The scattering length of the potential e^(−r) + 12r²e^(−2r) in the s wave, bounded by its Born series

In the continuum in three dimensions, H = −∇² + g v(r) (ħ = 1, mass ½), with v(r) = e^(−r) + 12r²e^(−2r). At zero energy and ℓ = 0 the radial function R approaches 1 − a/r. How tightly do N Born terms confine a at g = −0.22 and g = 3, and what changes with v multiplied by e^(−r)?

Bounds are rounded outwards (lower ones down, upper ones up), as is the limit on the eigenvalues x, but coefficients in formulas go to the nearest. Percentages, except shares of μ, come from the printed numbers.

Expand r R = Σ(−g)ⁿfₙ from the free solution f₀ = r. Later orders are bounded and solve −fₙ₊₁″ = v fₙ with fₙ₊₁(0) = 0. Then a = m₀g − m₁g² + m₂g³ − …, with mₙ = fₙ₊₁(∞).

v f₀ = r e^(−r) + 12r³e^(−2r)
f₁ = 11 − (2 + r)e^(−r) − (9 + 27r/2 + 9r² + 3r³)e^(−2r)
m₀ = 11
v f₁ = 11e^(−r) − (2 + r − 132r²)e^(−2r) − (9 + 27r/2 + 33r² + 15r³)e^(−3r) − (108r² + 162r³ + 108r⁴ + 36r⁵)e^(−4r)
f₂ = 295487/6912 − 11e^(−r) − (195/4 + 263r/4 + 33r²)e^(−2r) + (160/27 + 175r/18 + 7r² + 5r³/3)e^(−3r) + (2835/256 + 4293r/128 + 729r²/16 + 513r³/16 + 99r⁴/8 + 9r⁵/4)e^(−4r)
m₁ = 295487/6912 ≈ 42.74986
m₂ ≈ 175.9316, m₃ ≈ 728.5447, m₄ ≈ 3019.448, m₅ ≈ 12515.54, m₆ ≈ 51877.44

These are moments of a positive measure μ on the eigenvalues x of the Birman–Schwinger kernel K = √v (−∇²)⁻¹ √v, and a = ∫ g dμ/(1 + gx). Here Tr K = 11/2 = 5.5 and Tr K² = 10151/576 ≈ 17.623, which exceeds each x², so 0 < x < 1/0.23. For g > −0.23, Jensen's inequality for dμ shows that 11g/(1 + 295487g/76032) is below a for repulsion and above it for attraction. For x dμ it gives a ≤ 11g − (295487g²/6912)/(1 + 4.11537g). For (1 − 0.23x)dμ, whose mean is (m₁ − 0.23m₂)/(m₀ − 0.23m₁) ≈ 1.95763, it gives a ≥ 2.12377g/(1 + 1.95763g) + 8.87623g/(1 + 100g/23). With m₀m₂ − m₁² ≈ 107.70, m₀m₃ − m₁m₂ ≈ 492.94 and m₁m₃ − m₂² ≈ 193.26, the two-point Gauss rule sharpens the first formula to (11g + 7.59839g²)/(1 + 4.57711g + 1.79449g²). Decimals are shown rounded, while these formulas, the Born sums and the bounds use unrounded ones. The tables use such rules for N moments, fixing nodes at the ends of the range as needed (Radau, Lobatto), and gaps are relative to a as found by direct integration.

At g = −0.22 the sector has no bound state, since 0.22 < 0.23:
N | Born sum | lower | upper | gap
1 | −2.420 | −55.7 | −2.4 | 207%
2 | −4.489 | −50.1 | −16.6 | 130%
3 | −6.362 | −45.8 | −24.2 | 84%
4 | −8.069 | −37.6 | −25.688 | 46%
5 | −9.625 | −26.62 | −25.7324 | 3.4%
6 | −11.04 | −25.770 | −25.734137 | 0.14%
7 | −12.34 | −25.73473 | −25.73416381 | 0.0022%
Direct integration (uncertified) gives −25.73416431, so the four-term sum misses by 69% and the Gauss rule by 0.18%.

At g = 3 the series diverges, its radius being below m₀/m₁ ≈ 0.2573:
N | Born sum | lower | upper | gap
1 | 33.00 | 2.34 | 33.0 | 910%
2 | −351.7 | 2.60 | 5.61 | 89%
3 | 4398 | 2.82 | 4.18 | 40%
4 | −54610 | 3.283 | 4.01 | 22%
5 | 679100 | 3.292 | 3.400 | 3.2%
6 | −8445000 | 3.3643 | 3.396 | 0.94%
7 | 1.050×10⁸ | 3.3646 | 3.36859 | 0.12%
Direct integration (uncertified) gives 3.36788, so the upper bound has 88% of the slack at N = 4.

With v multiplied by e^(−r):
v f₀ = r e^(−2r) + 12r³e^(−3r)
f₁ = 155/108 − (1/4 + r/4)e^(−2r) − (32/27 + 8r/3 + 8r²/3 + 4r³/3)e^(−3r)
m₀ = 155/108 ≈ 1.435185
v f₁ = 155e^(−2r)/108 + 155r²e^(−3r)/9 − (1/4 + r/4)e^(−4r) − (32/27 + 8r/3 + 17r²/3 + 13r³/3)e^(−5r) − (128r²/9 + 32r³ + 32r⁴ + 16r⁵)e^(−6r)
f₂ = 37106393/32400000 − 155e^(−2r)/432 − (310/243 + 620r/243 + 155r²/81)e^(−3r) + (3/128 + r/64)e^(−4r) + (14998/84375 + 258r/625 + 163r²/375 + 13r³/75)e^(−5r) + (70/243 + 106r/81 + 8r²/3 + 76r³/27 + 44r⁴/27 + 4r⁵/9)e^(−6r)
m₁ = 37106393/32400000 ≈ 1.145259
m₂ ≈ 0.9660776, m₃ ≈ 0.8200831
Now Tr K = 41/36 ≈ 1.1389, so 0 < x < 1/0.87. For g > −0.87, 1.10881g/(1 + 0.694541g) + 0.326377g/(1 + 100g/87) ≤ a ≤ 155g/108 − 1.14526g²/(1 + 0.843545g). At g = −0.22 that is −0.38404 ≤ a ≤ −0.383802, around the integrated −0.383820807, a gap of 0.062% instead of 84%. The Gauss rule (155g/108 + 0.207128g²)/(1 + 0.942308g + 0.0788117g²) gives a ≤ −0.383820708. Numerically, the largest x is 1/1.177 instead of 1/0.2413, and its share of μ 93% again.